Temple's bound by hand for the lowest S level of charges −3, −1, +12 with masses 1, 1, 20

Particles 1, 2 and 3 have charges −3, −1, +12 and masses 1, 1, 20, and move in continuous space. With ħ = 1,
H = p₁²/2 + p₂²/2 + p₃²/40 − 36/r₁ − 12/r₂ + 3/r₁₂,
where r₁ and r₂ are measured from particle 3 and p₃ = −p₁ − p₂.
The S sector has L = 0 and even parity. Its continuum starts at E∞ = −617.14285714…, the 1s energy of the pair (1, 3), whose reduced mass is about 0.9524. Enclose its lowest level E₁ with a single exponential, relative to the binding energy B = E∞ − E₁.

Bounds are rounded outwards (lower ones down, upper ones up). Gaps and the final percentages come from the printed numbers.

Removing the recoil. Particle 3's kinetic energy and a share of particle 1's attraction form a hydrogenic problem, so p₃²/40 − 1.71/r₁ ≥ −20 × 1.71²/2. That leaves an atom with a fixed centre:
H ≥ H′ = p₁²/2 + p₂²/2 − 34.29/r₁ − 12/r₂ + 3/r₁₂ − 29.241

The next level. Removing the positive term 3/r₁₂ lowers the first levels to −689.14… (1s1s), −635.14… (1s2s) and −625.14… (1s3s). On 1s1s and 1s2s, r₁₂ has the matrix D ≈ [0.1343, −0.04475; −0.04475, 0.5024], and by Cauchy–Schwarz 1/r₁₂ is at least the operator that is D⁻¹ on them and 0 elsewhere (Bazley's projection). Adding 3D⁻¹ to their energies gives [−666.12, 2.05; 2.05, −628.99], with eigenvalues −666.23 and −628.88. 1s3s and the higher states stay put, so, rounding down, E₂ ≥ −628.9. With no level in between, (H − E₁)(H + 628.9) ≥ 0, which is Temple's E₁ ≥ ⟨H⟩ − σ²/(−628.9 − ⟨H⟩) for a state with ⟨H⟩ < −628.9 and variance σ².

An uncorrelated function. Take φ = exp(−34.3r₁ − 10r₂), with θᵢ the angle at particle i:
Hφ/φ ≈ −670.157 + 0.015/r₁ − 1.5/r₂ + 3/r₁₂ − 17.15 cos θ₃.
Here ⟨1/r₁⟩ = 34.3, ⟨1/r₂⟩ = 10, ⟨1/r₁₂⟩ ≈ 9.0959 and ⟨cos θ₃⟩ = 0, so ⟨H⟩ ≈ −670.157 + 0.515 − 15.000 + 27.288 = −657.354, which rounds up to −657.35. Also ⟨1/r₁₂²⟩ ≈ 149.78, ⟨1/r₁²⟩ = 2352.98, ⟨1/(r₁r₁₂)⟩ ≈ 325.52, ⟨1/r₂²⟩ = 200, ⟨1/(r₂r₁₂)⟩ ≈ 137.38, ⟨cos² θ₃⟩ = 1/3 and ⟨cos θ₃/r₁₂⟩ ≈ 1.3532. The covariances of 1/r₁, 1/r₂, 1/r₁₂ and cos θ₃ are
[1180, 0, 13.5, 0; 0, 100, 46.4, 0; 13.5, 46.4, 67.0, 1.35; 0, 0, 1.35, 0.333].
Weighted by the coefficients in Hφ/φ, the diagonal gives 0.3 + 225 + 603 + 98 and the cross terms −555, so σ² ≈ 371. Subtracting 371/28.45 gives −670.40 ≤ E₁ ≤ −657.35.

A correlated function. Take φ = exp(−34.3r₁ − 10r₂ + 0.25r₁₂):
Hφ/φ ≈ −670.220 + 0.015/r₁ − 1.5/r₂ + 2.5/r₁₂ + 8.575 cos θ₁ + 2.5 cos θ₂ − 17.15 cos θ₃.
Here ⟨1/r₁⟩ ≈ 34.23, ⟨1/r₂⟩ ≈ 9.772, ⟨1/r₁₂⟩ ≈ 8.878, ⟨cos θ₁⟩ ≈ 0.2661, ⟨cos θ₂⟩ ≈ 0.9128 and ⟨cos θ₃⟩ ≈ −0.006653, so ⟨H⟩ ≈ −670.220 + 0.513 − 14.658 + 22.195 + 2.282 + 2.282 + 0.114 = −657.492, which rounds up to −657.49. The covariances of 1/r₁, 1/r₂, 1/r₁₂, cos θ₁, cos θ₂ and cos θ₃ are
[1170, −0.327, 13.1, −2.84, 1.31, 0.0709; −0.327, 96.0, 44.8, 1.31, −0.977, 0.00712; 13.1, 44.8, 63.8, −0.219, −0.752, 1.31; −2.84, 1.31, −0.219, 0.313, −0.0219, −0.284; 1.31, −0.977, −0.752, −0.0219, 0.0382, −0.0285; 0.0709, 0.00712, 1.31, −0.284, −0.0285, 0.333].
Weighted by the coefficients in Hφ/φ, the diagonal gives 0.3 + 216.0 + 398.8 + 23.0 + 0.2 + 97.9 and the cross terms −407.8, so σ² ≈ 328.4. Subtracting 328.4/28.59 gives −668.98 ≤ E₁ ≤ −657.49.

For scale, a separate calculation with 91 Hylleraas terms gives −657.8644 ≤ E₁ ≤ −657.8578, whose upper end gives B ≈ 40.7. These are several choices of exp(−αr₁ − βr₂ + γr₁₂), some tuned on a coarse grid:
choice | α, β, γ | E₁ ≤ | σ² | E₁ ≥ | gap/B
hydrogenic | 240/7, 80/7, 0 | −655.17 | 678.25 | −680.99 | 0.63
tuned for ⟨H⟩ at γ = 0 | 34.3, 9, 0 | −657.70 | 394 | −671.39 | 0.34
tuned for Temple at γ = 0 | 34.3, 10, 0 | −657.35 | 371 | −670.40 | 0.32
tuned for ⟨H⟩ | 34.3, 9, −0.05 | −657.71 | 407 | −671.84 | 0.35
tuned for Temple | 34.3, 10, 0.25 | −657.49 | 328.4 | −668.98 | 0.28
exact cusps | 240/7, 80/7, 1.5 | −655.98 | 1486 | −710.9 | 1.3

One more term, ψ = (1 + t f) exp(−34.3r₁ − 10r₂ + 0.25r₁₂), with t chosen for the lower bound:
f | t | E₁ ≤ | σ² | E₁ ≥ | gap/B
r₁₂² | −0.93 | −657.29 | 274 | −666.95 | 0.24
r₁r₂ cos θ₃ | 2.5 | −657.58 | 233.6 | −665.73 | 0.20
r₂² | 8.5 | −656.40 | 272 | −666.30 | 0.24
The table leaves out f = r₁₂, (r₁ − r₂)², r₁r₂, r₁, r₂ and (r₁₂ − r₂), each of which removes under 3% of the lower bound's error. For f = r₁r₂ cos θ₃, in Lehmann's form, E₁ ≥ −628.9 + ‖(H + 628.9)ψ‖²/⟨ψ|H + 628.9|ψ⟩ ≈ −628.9 − (1145.9 − 71.502t + 14.259t²)/(28.592 + 0.077975t − 0.017045t²), which at t = 2.5 is at least −665.73.

Measured from −657.8578, that function's upper bound is 0.68% of B higher and its lower bound 19% lower, against 77% without repulsion. Bazley's small matrix itself gives E₁ ≥ −666.3, which is 21% lower.